Intermediate Hamiltonians for a sum of two powers

In the continuum in three dimensions, H = −∇² + V(r) (ħ = 1, mass ½), with V(r) = r³ + √r. Bound the lowest level E with ℓ = 0 and with ℓ = 1, by splitting off a solvable harmonic Hamiltonian H₀ and projecting the rest on N functions. Errors, in brackets, are relative to the kinetic energy.

Bounds are rounded outwards (lower ones down, upper ones up). Errors come from the printed numbers.

Write H = H₀ + W with W > 0. By Cauchy–Schwarz, W ≥ Σ|i⟩(B⁻¹)ᵢⱼ⟨j| for any N functions, where Bᵢⱼ = ⟨i|1/W|j⟩. Bazley takes H₀'s lowest eigenstates, so the levels are bounded below by those of an N×N matrix, but capped at the first level of H₀ that is left out. Ritz's upper bound uses ⟨i|W|j⟩ in place of B⁻¹. Integrals and eigenvalues are enclosed in interval arithmetic, and errors are measured from the middle of a validated node count's interval. The tables give that matrix's lowest eigenvalue, the cap, and the resulting bounds.

For ℓ = 0, 4.4061774 < E < 4.4061775, with a kinetic energy near 2.17, and the next level is between 10.621659 and 10.621661, with a kinetic energy near 5.82. The base potential 1.44r² leaves W = √r − 1.44r² + r³. H₀'s levels begin 3.6, 8.4 and 13.2, and its first two reduced radial functions are r e^(−3r²/5) and (1 − 4r²/5)r e^(−3r²/5). In the first, ⟨1/W⟩ ≈ 1.57042, whose inverse 0.636772 replaces ⟨W⟩ ≈ 0.907617. For N = 2, with normalized functions, B ≈ [[1.570421, 0.5847278], [0.5847278, 0.9047641]] and B⁻¹ ≈ [[0.838557, −0.541940], [−0.541940, 1.45550]].
N | matrix's lowest | cap | lower | Ritz | lower, next level
1 | 4.237 | 8.4 | 4.23 (8.1%) | 4.51 (4.8%) | 8.40 (38%)
2 | 4.3849 | 13.2 | 4.384 (1.0%) | 4.4080 (0.084%) | 9.90 (12%)
3 | 4.39866 | 18 | 4.3986 (0.35%) | 4.4076 (0.066%) | 10.579 (0.73%)
4 | 4.40509 | 22.8 | 4.4050 (0.054%) | 4.40633 (0.0070%) | 10.593 (0.49%)
6 | 4.405348 | 32.4 | 4.40534 (0.039%) | 4.406189 (0.00053%) | 10.6200 (0.029%)

Lowering the base to 1.44r² − 7.2 makes W more nearly constant, but lowers the caps. In its lowest state, ⟨1/W⟩ ≈ 0.1244637, whose inverse 8.03447 replaces ⟨W⟩ ≈ 8.10762. For N = 2, with normalized functions, B ≈ [[0.12446375, 0.0097175403], [0.0097175403, 0.10440521]] and B⁻¹ ≈ [[8.093281, −0.7532841], [−0.7532841, 9.648178]].
N | matrix's lowest | cap | lower | Ritz | lower, next level
1 | 4.4345 | 1.2 | 1.20 (148%) | 4.51 (4.8%) | 1.20 (162%)
2 | 4.405210 | 6 | 4.40521 (0.045%) | 4.4080 (0.084%) | 6.00 (79%)
3 | 4.405363 | 10.8 | 4.40536 (0.038%) | 4.4076 (0.066%) | 10.6191 (0.044%)
4 | 4.406054 | 15.6 | 4.40605 (0.0059%) | 4.40633 (0.0070%) | 10.6194 (0.039%)
6 | 4.4061338 | 25.2 | 4.406133 (0.0020%) | 4.406189 (0.00053%) | 10.62141 (0.0043%)
The cap sets the lower bound on E at N = 1.
The lowered base gives the better lower bound on E at N = 2, 3, 4 and 6.

For ℓ = 1, 7.28743398 < E < 7.28743399, with a kinetic energy near 3.83, and the next level is between 13.945520 and 13.945521, with a kinetic energy near 7.77. With the base 1.44r², H₀'s levels begin 6, 10.8 and 15.6, and its first two reduced radial functions are r²e^(−3r²/5) and (1 − 12r²/25)r²e^(−3r²/5). In the first, ⟨1/W⟩ ≈ 1.092993, whose inverse 0.914919 replaces ⟨W⟩ ≈ 1.58953. For N = 2, with normalized functions, B ≈ [[1.092993, 0.5719745], [0.5719745, 0.7864064]] and B⁻¹ ≈ [[1.47715, −1.07437], [−1.07437, 2.05302]].
N | matrix's lowest | cap | lower | Ritz | lower, next level
1 | 6.915 | 10.8 | 6.91 (9.9%) | 7.59 (7.9%) | 10.80 (40%)
2 | 7.2704 | 15.6 | 7.270 (0.46%) | 7.2918 (0.11%) | 13.05 (12%)
3 | 7.2719 | 20.4 | 7.271 (0.43%) | 7.2896 (0.057%) | 13.80 (1.9%)
4 | 7.28506 | 25.2 | 7.2850 (0.064%) | 7.28803 (0.016%) | 13.917 (0.37%)
6 | 7.2873423 | 34.8 | 7.287342 (0.0024%) | 7.2874358 (0.000047%) | 13.9422 (0.043%)

Lowering the base to 1.44r² − 7.2 makes W more nearly constant, but lowers the caps. In its lowest state, ⟨1/W⟩ ≈ 0.11652941, whose inverse 8.58152 replaces ⟨W⟩ ≈ 8.78953. For N = 2, with normalized functions, B ≈ [[0.1165294, 0.01519519], [0.01519519, 0.09533072]] and B⁻¹ ≈ [[8.763676, −1.396881], [−1.396881, 10.71245]].
N | matrix's lowest | cap | lower | Ritz | lower, next level
1 | 7.3815 | 3.6 | 3.60 (96%) | 7.59 (7.9%) | 3.6 (133%)
2 | 7.28597 | 8.4 | 7.2859 (0.040%) | 7.2918 (0.11%) | 8.40 (71%)
3 | 7.28603 | 13.2 | 7.2860 (0.037%) | 7.2896 (0.057%) | 13.20 (9.6%)
4 | 7.287008 | 18 | 7.28700 (0.011%) | 7.28803 (0.016%) | 13.9431 (0.031%)
6 | 7.28742816 | 27.6 | 7.2874281 (0.00015%) | 7.2874358 (0.000047%) | 13.94480 (0.0093%)
The cap sets the lower bound on E at N = 1.
The lowered base gives the better lower bound on E at N = 2, 3, 4 and 6.